Cutting an acyclic C₁₁H₁₃ cation into fragments: lower bounds in the Hubbard model

The neutral parent is C₁₁H₁₃, with the SMILES [CH2]C=CC(C=C[CH2])=CC([CH2])=C. Its 11 carbons, numbered in that order, have one π orbital each, and the 10 bonds are 1–2–…–7, 8–9–10, 4–8 and 9–11. The Hamiltonian is H = −t Σ hᵢⱼ + U Σ nᵢ↑nᵢ↓, where hᵢⱼ = Σσ (c†ᵢσ cⱼσ + h.c.) hops along a bond. Here t = 1 and U = 4, so energies are in units of t.

We bound E₀, the lowest energy of this finite lattice model with 10 π electrons, using interacting pieces of at most five atoms.

Bounds are rounded outwards (lower ones down, upper ones up), unless marked “about”. Gaps and percentages come from the printed numbers.

From above, the best determinant found, which breaks spin symmetry with |n↑ − n↓| up to 0.87, gives −5.503 and a Lanczos vector of spin 0 over 213,444 determinants gives E₀ ≤ −6.737, with a hopping energy of −9.80. For a lower bound, put xᵢ = nᵢ − 1 and qᵢ = xᵢ²/2. Since Σxᵢ = −1, the on-site terms equal 4Σqᵢ − 2, and any multiple μ(Σxᵢ + 1) can be subtracted. If H is cut into pieces, E₀ is at least the sum of their lowest eigenvalues, each taken over all electron numbers N and spins S (Anderson's bound).

Start with the bonds. Each term is shared equally among those of the 10 pieces that contain it. Here μ = −1.8, which leaves a constant of −0.2. Like pieces share a row.

piece | how many | N, S | energy ≥
−h₁₂ + 4q₁ + 2q₂ + 1.8x₁ + 0.9x₂ | 2 | 2, 0 | −1.042
−h₂₃ + 2(q₂ + q₃) + 0.9(x₂ + x₃) | 2 | 2, 0 | −1.237
−h₃₄ + 2q₃ + (4/3)q₄ + 0.9x₃ + 0.6x₄ | 4 | 2, 0 | −1.343
−h₉,₁₀ + (4/3)q₉ + 4q₁₀ + 0.6x₉ + 1.8x₁₀ | 2 | 2, 0 | −1.160

So E₀ ≥ −0.2 − 2×1.042 − 2×1.237 − 4×1.343 − 2×1.160 = −12.450. The pieces' ground states disagree: ⟨q₂⟩ is 0.111 in {1, 2} but 0.138 in {2, 3} (the symmetry-averaged trial state has 0.118). Moving a little of a term to the piece where it contributes the higher energy raises the sum.

The next table tunes the shares, then adds a free-electron piece that spans the whole graph (its minimum is −Σ|one-electron levels|), and then lets overlapping pieces trade terms Sᵢ·Sⱼ, xᵢxⱼ and longer hops that cancel in the sum. Each entry has its own tuned μ. A piece that lies inside a larger one is dropped.

pieces | how many | atoms in each | equal | tuned | free piece | trades | gap/hopping energy | seconds
bonds | 10 | 2 | −12.272 | −12.187 | −10.051 | −10.051 | 34% | 1.4
stars (an atom and its neighbours) | 7 | 3–4 | −8.232 | −7.383 | −7.383 | −7.383 | 6.6% | 2.0
connected triples | 11 | 3 | −8.805 | −8.404 | −8.285 | −8.164 | 15% | 2.3
connected sets of four | 12 | 4 | −9.029 | −7.307 | −7.307 | −7.267 | 5.4% | 4.3
bonds with all their neighbours | 6 | 4–5 | −8.299 | −7.216 | −7.216 | −7.161 | 4.3% | 6.0

For the bonds with all their neighbours, the three steps remove 69%, 0% and 4% of the equal shares' gap. Without the free piece, the tuned bonds do worse than simply dropping U, which gives about −12.16.

Here is a whole certificate on the bonds with all their neighbours, with the shares from the column “tuned” rounded. Here μ = −1.15, which leaves a constant of −0.85. One piece is left with no terms. Copies are images under the symmetries of H. A piece's slack is its mean in the symmetry-averaged trial state less its bound.

piece | copies | N, S | energy ≥ | slack
−h₁₂ − 0.9h₂₃ − 0.2h₃₄ + 4q₁ + 3.8q₂ + 2.5q₃ + 0.3q₄ + 1.15x₁ + 1.1x₂ + 0.7x₃ + 0.15x₄ | 2 | 3, 1/2 | −1.385 | 0.097
−0.1h₂₃ − 0.45h₃₄ − 0.35(h₄₅ + h₄₈) + 0.2q₂ + q₃ + 1.5q₄ + 0.5q₅ + 0.6q₈ + 0.05x₂ + 0.3x₃ + 0.35x₄ + 0.15(x₅ + x₈) | 2 | 5, 1/2 | −0.858 | 0.134
−0.3h₄₈ − (h₈₉ + h₉,₁₀ + h₉,₁₁) + 0.4q₄ + 2.8q₈ + 4(q₉ + q₁₀ + q₁₁) + 0.15x₄ + 0.85x₈ + 1.15(x₉ + x₁₀ + x₁₁) | 1 | 4, 1 | −1.916 | 0.053

So E₀ ≥ −0.85 − 2×1.385 − 2×0.858 − 1.916 = −7.252. The slacks of all copies add up to 0.515, which is this certificate's gap, and 52% of that lies in the piece on {2, 3, 4, 5, 8} and its image. The best entry in the table of all the cuts gives −7.161 ≤ E₀ ≤ −6.737.